A ground-state mean from energy bounds: a multi-spin Ising model in a transverse field on a graph of six sites and seven bonds

Each site has a spin ½ with Pauli matrices X, Y, Z, and a string is a product of these. Enclose ⟨O⟩ in any ground state, for
  (a) H = Z₁Z₂Z₃ + 4Z₂Z₃Z₄Z₅ − X₁ − 5X₂ − 3X₃ − 3X₄ − X₅ − 5X₆
    O = −Z₁Z₂Z₃
  (b) H = 3Z₁Z₂Z₃ + 2Z₂Z₃Z₄Z₅ − 5X₁ − 5X₂ − 5X₃ − 4X₄ − 3X₅ − 4X₆
    O = −Z₁Z₂Z₃
  (c) H = −2Z₁Z₂Z₃ − 3Z₂Z₃Z₄Z₅ − 2X₁ − 5X₂ − X₃ − 2X₄ − 5X₅ − 5X₆
    O = Z₂Z₃Z₄Z₅

Bounds are rounded outwards (lower ones down, upper ones up). Percentages come from the rounded numbers as printed.

(a) For an upper bound, start from the state with X₁ = X₂ = X₃ = X₄ = X₅ = X₆ = 1. With c = cos θ and s = sin θ, U = exp(iθG/2) has U†PU = cP + i·sPG if P anticommutes with G. Apply U for
  G = Y₂Z₃Z₄Z₅, c₁ = 24/25, s₁ = −7/25
Only products of the fixed strings have nonzero means in the starting state, so ⟨Z₁Z₂Z₃⟩ = 0, ⟨Z₂Z₃Z₄Z₅⟩ = s₁ = −7/25, ⟨X₁⟩ = ⟨X₆⟩ = 1, ⟨X₂⟩ = ⟨X₃⟩ = ⟨X₄⟩ = ⟨X₅⟩ = c₁ = 24/25. This gives ⟨H⟩ = 4·(−7/25) − 1 − 5·(24/25) − 3·(24/25) − 3·(24/25) − 24/25 − 5 = −18.64.

If K = H + λO has ⟨K⟩ ≥ L in every state, then in a ground state λ⟨O⟩ is at least L minus the trial energy.

For λ = 1, K = 4Z₂Z₃Z₄Z₅ − X₁ − 5X₂ − 3X₃ − 3X₄ − X₅ − 5X₆. On any set of mutually anticommuting strings P, Σ⟨P⟩² ≤ 1, because the operator Σ⟨P⟩P has the mean Σ⟨P⟩² and squares to that same number. These inequalities can be added with weights. The weighted sets
  1 × {X₁}
  5 × {Z₂Z₃Z₄Z₅, X₂}
  3 × {Z₂Z₃Z₄Z₅, X₃}
  3 × {Z₂Z₃Z₄Z₅, X₄}
  1 × {Z₂Z₃Z₄Z₅, X₅}
  5 × {X₆}
add up to 12⟨Z₂Z₃Z₄Z₅⟩² + ⟨X₁⟩² + 5⟨X₂⟩² + 3⟨X₃⟩² + 3⟨X₄⟩² + ⟨X₅⟩² + 5⟨X₆⟩² ≤ 18. By Cauchy–Schwarz, with each squared coupling divided by its coefficient in that sum,
  ⟨K⟩² ≤ 18·(16/12 + 1 + 25/5 + 9/3 + 9/3 + 1 + 25/5) = 348,
so ⟨O⟩ ≥ (−√348 + 18.64) ≥ −0.015.

For λ = −4, K = 5Z₁Z₂Z₃ + 4Z₂Z₃Z₄Z₅ − X₁ − 5X₂ − 3X₃ − 3X₄ − X₅ − 5X₆. The weighted sets
  1 × {Z₁Z₂Z₃, X₁}
  5 × {Z₁Z₂Z₃, X₂}
  1 × {Z₁Z₂Z₃, X₃}
  2 × {Z₂Z₃Z₄Z₅, X₃}
  3 × {Z₂Z₃Z₄Z₅, X₄}
  1 × {Z₂Z₃Z₄Z₅, X₅}
  4 × {X₆}
add up to 7⟨Z₁Z₂Z₃⟩² + 6⟨Z₂Z₃Z₄Z₅⟩² + ⟨X₁⟩² + 5⟨X₂⟩² + 3⟨X₃⟩² + 3⟨X₄⟩² + ⟨X₅⟩² + 4⟨X₆⟩² ≤ 17. By Cauchy–Schwarz,
  ⟨K⟩² ≤ 17·(25/7 + 16/6 + 1 + 25/5 + 9/3 + 9/3 + 1 + 25/4) = 36397/84,
so ⟨O⟩ ≤ (√(36397/84) − 18.64)/4 ≤ 0.544.

Hence −0.015 ≤ ⟨O⟩ ≤ 0.544, which is 28% of [−1, 1]. Numerically (uncertified) ⟨O⟩ ≈ 0.132.

(b) For an upper bound, start from the state with X₁ = X₂ = X₃ = X₄ = X₅ = X₆ = 1. Apply U for
  G = Z₁Y₂Z₃, c₁ = 40/41, s₁ = −9/41
Then ⟨Z₁Z₂Z₃⟩ = s₁ = −9/41, ⟨Z₂Z₃Z₄Z₅⟩ = 0, ⟨X₁⟩ = ⟨X₂⟩ = ⟨X₃⟩ = c₁ = 40/41, ⟨X₄⟩ = ⟨X₅⟩ = ⟨X₆⟩ = 1. This gives ⟨H⟩ = 3·(−9/41) − 5·(40/41) − 5·(40/41) − 5·(40/41) − 4 − 3 − 4 = −1078/41 ≤ −26.2926.

For λ = 3, K = 2Z₂Z₃Z₄Z₅ − 5X₁ − 5X₂ − 5X₃ − 4X₄ − 3X₅ − 4X₆. The weighted sets
  5 × {X₁}
  5 × {Z₂Z₃Z₄Z₅, X₂}
  5 × {Z₂Z₃Z₄Z₅, X₃}
  4 × {Z₂Z₃Z₄Z₅, X₄}
  3 × {Z₂Z₃Z₄Z₅, X₅}
  4 × {X₆}
add up to 17⟨Z₂Z₃Z₄Z₅⟩² + 5⟨X₁⟩² + 5⟨X₂⟩² + 5⟨X₃⟩² + 4⟨X₄⟩² + 3⟨X₅⟩² + 4⟨X₆⟩² ≤ 26. By Cauchy–Schwarz,
  ⟨K⟩² ≤ 26·(4/17 + 25/5 + 25/5 + 25/5 + 16/4 + 9/3 + 16/4) = 11596/17,
so ⟨O⟩ ≥ (−√(11596/17) + 26.2926)/3 ≥ 0.058.

For λ = −3, K = 6Z₁Z₂Z₃ + 2Z₂Z₃Z₄Z₅ − 5X₁ − 5X₂ − 5X₃ − 4X₄ − 3X₅ − 4X₆. The weighted sets
  5 × {Z₁Z₂Z₃, X₁}
  5 × {Z₁Z₂Z₃, X₂}
  5 × {Z₁Z₂Z₃, X₃}
  4 × {Z₂Z₃Z₄Z₅, X₄}
  3 × {Z₂Z₃Z₄Z₅, X₅}
  4 × {X₆}
add up to 15⟨Z₁Z₂Z₃⟩² + 7⟨Z₂Z₃Z₄Z₅⟩² + 5⟨X₁⟩² + 5⟨X₂⟩² + 5⟨X₃⟩² + 4⟨X₄⟩² + 3⟨X₅⟩² + 4⟨X₆⟩² ≤ 26. By Cauchy–Schwarz,
  ⟨K⟩² ≤ 26·(36/15 + 4/7 + 25/5 + 25/5 + 25/5 + 16/4 + 9/3 + 16/4) = 26364/35,
so ⟨O⟩ ≤ (√(26364/35) − 26.2926)/3 ≤ 0.385.

Hence 0.058 ≤ ⟨O⟩ ≤ 0.385, which is 16% of [−1, 1]. Numerically ⟨O⟩ ≈ 0.198.

(c) For an upper bound, start from the state with X₁ = X₂ = X₃ = X₄ = X₅ = X₆ = 1. Apply U in turn for
  G = Z₂Y₃Z₄Z₅, c₁ = 40/41, s₁ = 9/41
  G = Y₁Z₂Z₃, c₂ = 40/41, s₂ = 9/41
Then ⟨Z₁Z₂Z₃⟩ = s₂ = 9/41, ⟨Z₂Z₃Z₄Z₅⟩ = s₁ = 9/41, ⟨X₁⟩ = c₂ = 40/41, ⟨X₂⟩ = ⟨X₃⟩ = c₁c₂ = 1600/1681, ⟨X₄⟩ = ⟨X₅⟩ = c₁ = 40/41, ⟨X₆⟩ = 1. This gives ⟨H⟩ = −2·(9/41) − 3·(9/41) − 2·(40/41) − 5·(1600/1681) − 1600/1681 − 2·(40/41) − 5·(40/41) − 5 ≤ −20.5889.

For λ = 2, K = −2Z₁Z₂Z₃ − Z₂Z₃Z₄Z₅ − 2X₁ − 5X₂ − X₃ − 2X₄ − 5X₅ − 5X₆. The weighted sets
  2 × {Z₁Z₂Z₃, X₁}
  5 × {Z₁Z₂Z₃, X₂}
  1 × {Z₁Z₂Z₃, X₃}
  2 × {Z₂Z₃Z₄Z₅, X₄}
  5 × {Z₂Z₃Z₄Z₅, X₅}
  5 × {X₆}
add up to 8⟨Z₁Z₂Z₃⟩² + 7⟨Z₂Z₃Z₄Z₅⟩² + 2⟨X₁⟩² + 5⟨X₂⟩² + ⟨X₃⟩² + 2⟨X₄⟩² + 5⟨X₅⟩² + 5⟨X₆⟩² ≤ 20. By Cauchy–Schwarz,
  ⟨K⟩² ≤ 20·(4/8 + 1/7 + 4/2 + 25/5 + 1 + 4/2 + 25/5 + 25/5) = 2890/7,
so ⟨O⟩ ≥ (−√(2890/7) + 20.5889)/2 ≥ 0.135.

For λ = −3, K = −2Z₁Z₂Z₃ − 6Z₂Z₃Z₄Z₅ − 2X₁ − 5X₂ − X₃ − 2X₄ − 5X₅ − 5X₆. The weighted sets
  2 × {Z₁Z₂Z₃, X₁}
  2 × {Z₁Z₂Z₃, X₂}
  3 × {Z₂Z₃Z₄Z₅, X₂}
  1 × {Z₂Z₃Z₄Z₅, X₃}
  2 × {Z₂Z₃Z₄Z₅, X₄}
  5 × {Z₂Z₃Z₄Z₅, X₅}
  4 × {X₆}
add up to 4⟨Z₁Z₂Z₃⟩² + 11⟨Z₂Z₃Z₄Z₅⟩² + 2⟨X₁⟩² + 5⟨X₂⟩² + ⟨X₃⟩² + 2⟨X₄⟩² + 5⟨X₅⟩² + 4⟨X₆⟩² ≤ 19. By Cauchy–Schwarz,
  ⟨K⟩² ≤ 19·(4/4 + 36/11 + 4/2 + 25/5 + 1 + 4/2 + 25/5 + 25/4) = 21337/44,
so ⟨O⟩ ≤ (√(21337/44) − 20.5889)/3 ≤ 0.478.

Hence 0.135 ≤ ⟨O⟩ ≤ 0.478, which is 17% of [−1, 1]. Numerically ⟨O⟩ ≈ 0.232.